Strictly correlated electrons in Nb⁸⁺ 1s² (2s,2p)⁸ (3s,3p)⁸ 3d¹⁰ (4s,4p)⁵

In the continuum and atomic units, Nb⁸⁺ is given a spherical model density ρ by Slater's rules, with ζ rounded to two decimals. Each shell's radial distribution is ∝ r²ⁿ exp(−2ζr): 1s² has n = 1, ζ = 41 − 0.3 = 40.7; (2s,2p)⁸ has n = 2, ζ = (41 − 7·0.35 − 2·0.85)/2 → 18.43; (3s,3p)⁸ has n = 3, ζ = (41 − 7·0.35 − 8·0.85 − 2)/3 → 9.92; 3d¹⁰ has n = 3, ζ = (41 − 9·0.35 − 18)/3 → 6.62; (4s,4p)⁵ has n = 3.7, ζ = (41 − 4·0.35 − 18·0.85 − 10)/3.7 → 3.86. Pairs at distance d repel with w = 1/d. V is the least mean repulsion of any plan, a joint distribution of the 33 positions with density ρ.

Bounds on V and on integrals are rounded outwards (lower ones down, upper ones up), and percentages come from the printed numbers unless stated otherwise. The tangent's constant term is rounded down, and each ⟨1/r⟩_k is rounded up.

Per electron, the shells have
shell | ⟨1/r⟩ | ⟨r⟩ | ⟨r²⟩ | mean 1/d with itself and later shells
1s | 40.7 | 0.0369 | 0.00181 | 25.44, 9.008, 3.306, 2.207, 1.043
2sp | 9.21 | 0.136 | 0.0221 | 6.695, 3.233, 2.195, 1.043
3sp | 3.31 | 0.353 | 0.142 | 2.561, 1.991, 1.037
3d | 2.21 | 0.529 | 0.319 | 1.709, 1.012
4sp | 1.04 | 1.09 | 1.32 | 0.8305
The Hartree energy is U = ½∬ρρ/d ≈ 2·25.44 + 16·9.008 + 16·3.306 + 20·2.207 + 10·1.043 + 32·6.695 + 64·3.233 + 80·2.195 + 40·1.043 + 32·2.561 + 80·1.991 + 40·1.037 + 50·1.709 + 50·1.012 + 12.5·0.8305 ≈ 1370. The unrounded terms give 1370.051, which is used below.

For a closed-form bound, project each position stereographically to a unit vector X in four dimensions, with r = 0.2 on the equator. Then 1/d = cc′/|X − X′| for c² = 0.4/(0.04 + r²). By its tangent in |X − X′|² near 1.45², 1/|X − X′| is at least 0.7064 + 0.328 X·X′. The pair sums are squares of Σc and ΣcX less self-terms, and a mean square is at least the squared mean. With ∫ρc ≥ 55.83, ∫ρc² ≤ 117.2 and |∫ρcX| ≥ 0.17, this gives V ≥ ½[0.7064(55.83² − 117.2) + 0.328(0.17² − 117.2)] ≥ 1040.

A simple plan puts electron k in the k-th concentric shell of unit charge, in a random direction. By Newton's theorem it sees the inner ones as central charges, so V ≤ Σ(k − 1)⟨1/r⟩_k ≤ 1·24.3 + 2·15.9 + 3·12.2 + 4·10.1 + 5·8.61 + 6·7.54 + 7·6.66 + 8·5.91 + 9·5.25 + 10·4.69 + 11·4.21 + 12·3.82 + 13·3.50 + 14·3.23 + 15·3.00 + 16·2.80 + 17·2.63 + 18·2.47 + 19·2.33 + 20·2.19 + 21·2.07 + 22·1.94 + 23·1.82 + 24·1.70 + 25·1.59 + 26·1.46 + 27·1.34 + 28·1.21 + 29·1.08 + 30·0.936 + 31·0.796 + 32·0.615 ≤ 1280.

Upper bounds. The mean number N(r) within r is 1, 2, … at r = 0.0315, 0.0530, 0.0737, 0.0917, 0.108, 0.125, 0.141, 0.160, 0.180, 0.202, 0.226, 0.250, 0.275, 0.299, 0.322, 0.346, 0.369, 0.393, 0.418, 0.443, 0.471, 0.500, 0.533, 0.569, 0.610, 0.658, 0.715, 0.787, 0.878, 0.997, 1.15, 1.39. Cut ρ into 3300 thin shells of equal weight, deal them into 100 equally likely configurations, optimize each one's angles and rotate it at random. Placing electrons at N(r) = t, 1 + t, 2 + t, … for 0 < t < 1 gives V ≤ 1175.98, the zigzag t, 2 − t, 2 + t, 4 − t, 4 + t, … gives 1174.17, and annealing the deal gives 1173.83 (44 s).

Lower bounds. Suppose w ≥ g = u(r) + u(r′) + Σ_{l≤L} K_l(r, r′) P_l(cos θ) at all radii and mutual angles θ, where each kernel K_l is positive semidefinite. Summed over all pairs and self-pairs, its term is a sum of squared multipole moments, which average at least those of ρ (zero for l > 0). So V ≥ 32∫ρu + ½∬ρρK₀ − ½Σ∫ρK_l(r, r). A semidefinite program finds g in 22 radial splines, and interval arithmetic checks it everywhere, lowering it slightly where needed. Gaps to the best plan are relative to U − V ≈ 196:
L | unknowns | V ≥ | gap | time | g at r = r′ = 0.36
0 | 253 | 897.45 | 141% | 6 s | 1.39
1 | 506 | 1115.72 | 30% | 18 s | 1.96 + 0.87 cos θ
2 | 759 | 1154.51 | 9.9% | 16 s | 2.14 + 1.15 cos θ + 0.40 P₂
3 | 1012 | 1169.29 | 2.3% | 27 s | 2.27 + 1.40 cos θ + 0.69 P₂ + 0.26 P₃
4 | 1265 | 1172.24 | 0.81% | 26 s | 2.32 + 1.49 cos θ + 0.82 P₂ + 0.36 P₃ + 0.10 P₄
6 | 1771 | 1172.82 | 0.52% | 40 s | 2.35 + 1.56 cos θ + 0.91 P₂ + 0.45 P₃ + 0.17 P₄ + 0.04 P₅
8 | 2277 | 1172.88 | 0.48% | 57 s | 2.35 + 1.56 cos θ + 0.91 P₂ + 0.45 P₃ + 0.17 P₄ + 0.04 P₅
Terms of g under 0.005 in size are left out.

So 1172.88 ≤ V ≤ 1173.83, and rounding outwards, −197.18 ≤ V − U ≤ −196.22. What follows is uncertified. In the best plan, multipole fluctuations account for 3% of the unrounded gap (l = 1), 4% (l = 2), 4% (l = 3), 5% (l = 4), 3% (l = 5) and 2% (l = 7). The rest is any other l, w − g on the plan's pairs, and discretization. The point-charge-plus-continuum model of V − U, −1.451∫ρ^(4/3) + 0.005317∫|∇ρ|²/ρ^(4/3) ≈ −203.79 + 7.36 = −196.43, lies inside that bracket.

The bound's derivative approximates the Kantorovich potential v = δV/δρ; a trap −v would balance the repulsion. The last three columns are averages over the best plan, for an electron at r and for the count within r:
r | N(r) | ρ | v − v(1.8) | r² × outward force | distance to nearest neighbour | count's variance
0.013 | 0.18 | 15086 | 139 | 0.04 | 0.064 | 0.1
0.023 | 0.59 | 7010 | 135 | 0.19 | 0.058 | 0.2
0.094 | 4.14 | 534 | 105 | 3.28 | 0.093 | 0.3
0.15 | 7.48 | 195 | 86.9 | 6.16 | 0.13 | 0.5
0.23 | 11.17 | 62 | 69.0 | 9.80 | 0.18 | 0.6
0.32 | 14.91 | 33 | 54.9 | 13.54 | 0.24 | 0.9
0.4 | 18.29 | 20 | 45.6 | 16.52 | 0.30 | 0.7
0.49 | 21.66 | 11 | 37.4 | 19.38 | 0.34 | 0.8
0.62 | 25.23 | 4.5 | 28.4 | 22.66 | 0.42 | 0.8
0.86 | 28.82 | 1.1 | 17.4 | 26.29 | 0.58 | 0.5
1.5 | 32.31 | 0.084 | 3.38 | 30.13 | 1.1 | 0.3
1.8 | 32.78 | 0.022 | 0 | 30.65 | 1.4 | 0.2

How closely the rounded series for g follow w at r = r′ = 0.36:
θ | w | L = 1 | L = 2 | L = 4 | L = 8
15° | 10.64 | 2.80 | 3.61 | 4.85 | 5.18
30° | 5.37 | 2.71 | 3.39 | 4.24 | 4.41
45° | 3.63 | 2.58 | 3.05 | 3.47 | 3.52
60° | 2.78 | 2.40 | 2.67 | 2.78 | 2.77
75° | 2.28 | 2.19 | 2.28 | 2.27 | 2.27
90° | 1.96 | 1.96 | 1.94 | 1.95 | 1.96
105° | 1.75 | 1.73 | 1.68 | 1.75 | 1.75
120° | 1.60 | 1.53 | 1.52 | 1.60 | 1.60
150° | 1.44 | 1.21 | 1.39 | 1.43 | 1.43
180° | 1.39 | 1.09 | 1.39 | 1.39 | 1.38

Each program's dual is a relaxed pair distribution. In any plan 33 + 2⟨Σ_{i<j} P_l(cos θ)⟩ is a mean square, but these distributions need to keep it nonnegative only for l ≤ L:
l | L = 1 | L = 2 | L = 4 | L = 8 | plan
1 | 0.1 | 0.3 | 0.2 | 0.2 | 0.2
2 | −480 | 0.8 | 1.8 | 1.7 | 1.9
3 | 77 | −475 | 1.2 | 1.4 | 2.6
4 | 404 | 351 | 9 | 10 | 9
5 | −21 | 8 | −153 | 26 | 24
6 | −256 | 340 | 212 | 79 | 55